Lower bounds for two species far apart

Example 1: the singlet AlGeH₃ (SMILES [Al][GeH3]) and diphosphane, in the valence orbitals of 6-31G

A. The singlet AlGeH₃ (SMILES [Al][GeH3]). Its nuclei are fixed at these points, in Å:
Al 0.021 −1.808 0
Ge 0.078 0.705 0
H3 −0.832 −0.449 −1.09
H4 −1.089 1.852 0
H5 −0.832 −0.449 1.09
We keep 10 electrons in 11 localized RHF/6-31G valence orbitals, freeze 38 core electrons and leave out everything beyond the span of the intrinsic atomic orbitals (built on a minimal ANO-RCC basis). Filled in Hartree–Fock: 1 = s(Al), 2 = σ(Al–Ge–H3), 3 = σ(Al–Ge–H5), 4 = sp(Ge), 5 = σ(Ge–H4). Empty: 6 = p(Al), 7 = pz(Al), 8 = sp(Al), 9 = σ*(Ge–H3), 10 = σ*(Ge–H4), 11 = σ*(Ge–H5). Its Hartree–Fock energy is −2318.57002 hartree.

B. Diphosphane (H₄P₂, SMILES PP, with its heavy atoms numbered from the left). Its nuclei are fixed at these points, in Å:
P1 −1.069 0.13 0
P2 1.069 −0.13 0
H3 −1.278 −0.816 1.003
H4 −1.278 −0.816 −1.003
H5 1.278 0.816 −1.003
H6 1.278 0.816 1.003
We keep 14 electrons in 12 localized RHF/6-31G valence orbitals, freeze 20 core electrons and leave out everything beyond the span of the intrinsic atomic orbitals (built on a minimal ANO-RCC basis). Filled in Hartree–Fock: 1 = sp(P1), 2 = σ(P1–P2), 3 = σ(P1–H3), 4 = σ(P1–H4), 5 = sp(P2), 6 = σ(P2–H5), 7 = σ(P2–H6). Empty: 8 = σ*(P1–P2), 9 = σ*(P1–H3), 10 = σ*(P1–H4), 11 = σ*(P2–H5), 12 = σ*(P2–H6). Its Hartree–Fock energy is −683.64195 hartree.

They are too far apart to interact, so H = H_A + H_B, where each part is the Hamiltonian in that species' orbitals, defined by its integrals rounded to doubles. Let E_A(N), E_B(N) and E(N) be the lowest energies of H_A, H_B and H with N electrons, at any spin, in this finite basis and not the continuum. Energies are in millihartree, measured from the Hartree–Fock energies as rounded above. Hartree–Fock means the solution that our iterations reach, which need not be the lowest. Bounds are proved, rounding errors included, and other numbers are only computed. The bounds are rounded outwards, and the windows between them come from the printed numbers. A solve can stop short of its optimum, usually by under 0.1 millihartree, so two solves of the same program can differ slightly.

A lower bound L comes from a semidefinite program that writes H − L as a sum of squares, plus terms that vanish at this electron number. The P, Q and G conditions supply the squares O†O in which O is a sum of terms a_p a_q (P), of terms a†_p a†_q (Q), or of terms a†_p a_q and a constant (G). The T2′ condition supplies (C + u)†(C + u) + (C + v)(C + v)†, whose three-body parts cancel. Here C is a sum of cubic terms a†_p a_q a_r, and u and v are sums of single annihilators. We average over the directions of the spin, and use the doublet part of T2′, with the terms E_pq a_r, where E_pq = a†_p↑ a_q↑ + a†_p↓ a_q↓. The dual program minimizes the energy over one- and two-electron density matrices that give the vanishing terms a zero mean and no allowed square a negative one. No real state need have these relaxed density matrices.

An upper bound comes from a trial state, at the spin that comes out lowest among those that we try. At each spin we try two or more choices of orbitals and starting point, suggested by a rough solve with T2′ in full, and keep the most promising.

First A alone, as a cation, neutral and anion, with upper bounds from selected-CI trial states.
N | trial state | E_A(N) ≤ | with P, Q and G, ≥ | with T2′, ≥
9 | doublet | 209.2 | 162.1 | 206.0
10 | singlet | −94.9 | −135.4 | −96.4
11 | doublet | −47.9 | −97.8 | −50.5

Next B alone, as a cation, neutral and anion, with upper bounds from selected-CI trial states.
N | trial state | E_B(N) ≤ | with P, Q and G, ≥ | with T2′, ≥
13 | doublet | 220.8 | 177.0 | 219.1
14 | singlet | −92.4 | −112.5 | −92.8
15 | doublet | 98.7 | 78.2 | 98.0

H conserves the number of electrons on each side, so E(N) is the least of E_A(N_A) + E_B(N − N_A) over integers N_A. We can bound each such case by adding the separate bounds. A single program for both species knows only the total, so it can do no better, and its relaxed density matrices need not give N_A a definite value.

N = 24, with no net charge. The cases that the tables above cover are these.
N_A | upper bound | lower, with P, Q and G | with T2′
9 | 209.2 + 98.7 = 307.9 | 162.1 + 78.2 = 240.3 | 206.0 + 98.0 = 304.0
10 | −94.9 − 92.4 = −187.3 | −135.4 − 112.5 = −247.9 | −96.4 − 92.8 = −189.2
11 | −47.9 + 220.8 = 172.9 | −97.8 + 177.0 = 79.2 | −50.5 + 219.1 = 168.6
So E(24) ≤ −187.3. The single program gives these bounds. Its shortfall is measured from the least of the sums above, with or without T2′ accordingly.
conditions | mean of N_A | variance of N_A | E(24) ≥ | window | shortfall
P, Q and G | 10.04 | 0.001 | −251.5 | 64.2 | 3.6
T2′ with p, q and r on the same species | 10.00 | 0.000 | −189.2 | 1.9 | within rounding
T2′ in full | 10.00 | 0.000 | −189.2 | 1.9 | within rounding

N = 23, a net charge of +1. The cases that the tables above cover are these.
N_A | upper bound | lower, with P, Q and G | with T2′
9 | 209.2 − 92.4 = 116.8 | 162.1 − 112.5 = 49.6 | 206.0 − 92.8 = 113.2
10 | −94.9 + 220.8 = 125.9 | −135.4 + 177.0 = 41.6 | −96.4 + 219.1 = 122.7
So E(23) ≤ 116.8. The single program gives these bounds. Its shortfall is measured from the least of the sums above, with or without T2′ accordingly.
conditions | mean of N_A | variance of N_A | E(23) ≥ | window | shortfall
P, Q and G | 9.50 | 0.007 | −23.0 | 139.8 | 64.6
T2′ with p, q and r on the same species | 9.48 | 0.008 | 63.3 | 53.5 | 49.9
T2′ in full | 9.48 | 0.006 | 63.4 | 53.4 | 49.8

N_A is an integer, so X = (N_A − 9)(N_A − 10) is never negative. Yet in the last row its mean is 0.006 − 0.48·0.52 = −0.244. So we bound H − μX, which lies below H for μ ≥ 0, with T2′ in full. That can gain at most 0.244 μ, and the best μ brings the relaxed mean of X to zero. We round the largest possible gains up.
We start at the μ whose largest possible gain is about 45% of the window, and choose up to five more from the results so far and the window that is left.
μ | largest possible gain | E(23) ≥ | gain | relaxed mean of N_A | of X
98 | 24.0 | 87.0 | 23.6 | 9.47 | −0.236
200 | 48.8 | 108.9 | 45.5 | 9.36 | −0.167
240 | 58.6 | 112.7 | 49.3 | 9.09 | −0.006
270 | 65.9 | 109.2 | 45.8 | 9.30 | 0.434
The window is now 4.1.

N = 25, a net charge of −1. The cases that the tables above cover are these.
N_A | upper bound | lower, with P, Q and G | with T2′
10 | −94.9 + 98.7 = 3.8 | −135.4 + 78.2 = −57.2 | −96.4 + 98.0 = 1.6
11 | −47.9 − 92.4 = −140.3 | −97.8 − 112.5 = −210.3 | −50.5 − 92.8 = −143.3
So E(25) ≤ −140.3. The single program gives these bounds. Its shortfall is measured from the least of the sums above, with or without T2′ accordingly.
conditions | mean of N_A | variance of N_A | E(25) ≥ | window | shortfall
P, Q and G | 10.79 | 0.003 | −223.0 | 82.7 | 12.7
T2′ with p, q and r on the same species | 10.82 | 0.002 | −152.4 | 12.1 | 9.1
T2′ in full | 10.83 | 0.003 | −152.3 | 12.0 | 9.0

N_A is an integer, so X = (N_A − 10)(N_A − 11) is never negative. Yet in the last row its mean is 0.003 − 0.83·0.17 = −0.138. So we bound H − μX, which lies below H for μ ≥ 0, with T2′ in full. That can gain at most 0.138 μ, and the best μ brings the relaxed mean of X to zero.
μ | largest possible gain | E(25) ≥ | gain | relaxed mean of N_A | of X
38 | 5.3 | −147.6 | 4.7 | 10.88 | −0.103
76 | 10.5 | −144.6 | 7.7 | 10.94 | −0.054
140 | 19.4 | −143.3 | 9.0 | 11.00 | 0.000
150 | 20.7 | −143.3 | 9.0 | 11.00 | 0.000
170 | 23.5 | −143.3 | 9.0 | 11.00 | 0.000
190 | 26.3 | −143.3 | 9.0 | 11.00 | 0.000
The window is now 3.0.

Example 2: the singlet BGeH₃ (SMILES [BH2][GeH]) and a copy of itself, in the valence orbitals of 6-31G

The definitions and methods carry over from above, with every symbol now referring to this example.

A. The singlet BGeH₃ (SMILES [BH2][GeH]). Its nuclei are fixed at these points, in Å:
B −0.024 −1.662 0
Ge −0.045 0.395 0
H3 0 −2.277 −0.997
H4 0 −2.277 0.997
H5 1.559 0.235 0
We keep 10 electrons in 11 localized RHF/6-31G valence orbitals, freeze 30 core electrons and leave out everything beyond the span of the intrinsic atomic orbitals (built on a minimal ANO-RCC basis). Filled in Hartree–Fock: 1 = σ(B–Ge), 2 = σ(B–H3), 3 = σ(B–H4), 4 = sp(Ge), 5 = σ(Ge–H5). Empty: 6 = p(B), 7 = σ*(B–Ge), 8 = σ*(B–H3), 9 = σ*(B–H4), 10 = pz(Ge), 11 = σ*(Ge–H5). Its Hartree–Fock energy is −2101.36550 hartree.

B is a copy of A. Energies are in millihartree, measured from the Hartree–Fock energies as rounded above.

First A alone, as a cation, neutral and anion, with upper bounds from selected-CI trial states.
N | trial state | E_A(N) ≤ | with P, Q and G, ≥ | with T2′, ≥
9 | doublet | 228.1 | 189.9 | 226.2
10 | singlet | −82.8 | −116.4 | −83.8
11 | doublet | −54.8 | −94.2 | −56.5

N = 20, with no net charge. The cases that the tables above cover are these, up to swapping A and B.
N_A | upper bound | lower, with P, Q and G | with T2′
9 | 228.1 − 54.8 = 173.3 | 189.9 − 94.2 = 95.7 | 226.2 − 56.5 = 169.7
10 | −82.8 − 82.8 = −165.6 | −116.4 − 116.4 = −232.8 | −83.8 − 83.8 = −167.6
So E(20) ≤ −165.6. The single program gives these bounds. Its shortfall is measured from the least of the sums above, with or without T2′ accordingly.
conditions | mean of N_A | variance of N_A | E(20) ≥ | window | shortfall
P, Q and G | 10.00 | 0.000 | −232.9 | 67.3 | 0.1
T2′ with p, q and r on the same species | 10.00 | 0.000 | −167.5 | 1.9 | within rounding
T2′ in full | 10.00 | 0.000 | −167.5 | 1.9 | within rounding

N = 19, a net charge of +1. The cases that the tables above cover are these, up to swapping A and B.
N_A | upper bound | lower, with P, Q and G | with T2′
9 | 228.1 − 82.8 = 145.3 | 189.9 − 116.4 = 73.5 | 226.2 − 83.8 = 142.4
So E(19) ≤ 145.3. The single program gives these bounds. Its shortfall is measured from the least of the sums above, with or without T2′ accordingly.
conditions | mean of N_A | variance of N_A | E(19) ≥ | window | shortfall
P, Q and G | 9.50 | 0.002 | 0.9 | 144.4 | 72.6
T2′ with p, q and r on the same species | 9.50 | 0.002 | 79.4 | 65.9 | 63.0
T2′ in full | 9.50 | 0.004 | 79.5 | 65.8 | 62.9

N_A is an integer, so X = (N_A − 9)(N_A − 10) is never negative. Yet in the last row its mean is 0.004 − 0.50·0.50 = −0.246. So we bound H − μX, which lies below H for μ ≥ 0, with T2′ in full. That can gain at most 0.246 μ, and the best μ brings the relaxed mean of X to zero.
μ | largest possible gain | E(19) ≥ | gain | relaxed mean of N_A | of X
120 | 29.6 | 109.1 | 29.6 | 9.50 | −0.244
240 | 59.1 | 135.8 | 56.3 | 9.50 | −0.160
290 | 71.4 | 136.1 | 56.6 | 9.50 | 0.286
270 | 66.5 | 138.7 | 59.2 | 9.50 | 0.009
The window is now 6.6.

N = 21, a net charge of −1. The cases that the tables above cover are these, up to swapping A and B.
N_A | upper bound | lower, with P, Q and G | with T2′
10 | −82.8 − 54.8 = −137.6 | −116.4 − 94.2 = −210.6 | −83.8 − 56.5 = −140.3
So E(21) ≤ −137.6. The single program gives these bounds. Its shortfall is measured from the least of the sums above, with or without T2′ accordingly.
conditions | mean of N_A | variance of N_A | E(21) ≥ | window | shortfall
P, Q and G | 10.50 | 0.004 | −280.2 | 142.6 | 69.6
T2′ with p, q and r on the same species | 10.50 | 0.005 | −199.5 | 61.9 | 59.2
T2′ in full | 10.50 | 0.005 | −199.3 | 61.7 | 59.0

N_A is an integer, so X = (N_A − 10)(N_A − 11) is never negative. Yet in the last row its mean is 0.005 − 0.50·0.50 = −0.245. So we bound H − μX, which lies below H for μ ≥ 0, with T2′ in full. That can gain at most 0.245 μ, and the best μ brings the relaxed mean of X to zero.
μ | largest possible gain | E(21) ≥ | gain | relaxed mean of N_A | of X
110 | 27.0 | −172.7 | 26.6 | 10.50 | −0.235
220 | 53.9 | −148.7 | 50.6 | 10.50 | −0.169
270 | 66.2 | −144.3 | 55.0 | 10.50 | 0.053
250 | 61.3 | −144.9 | 54.4 | 10.50 | −0.075
The window is now 6.7.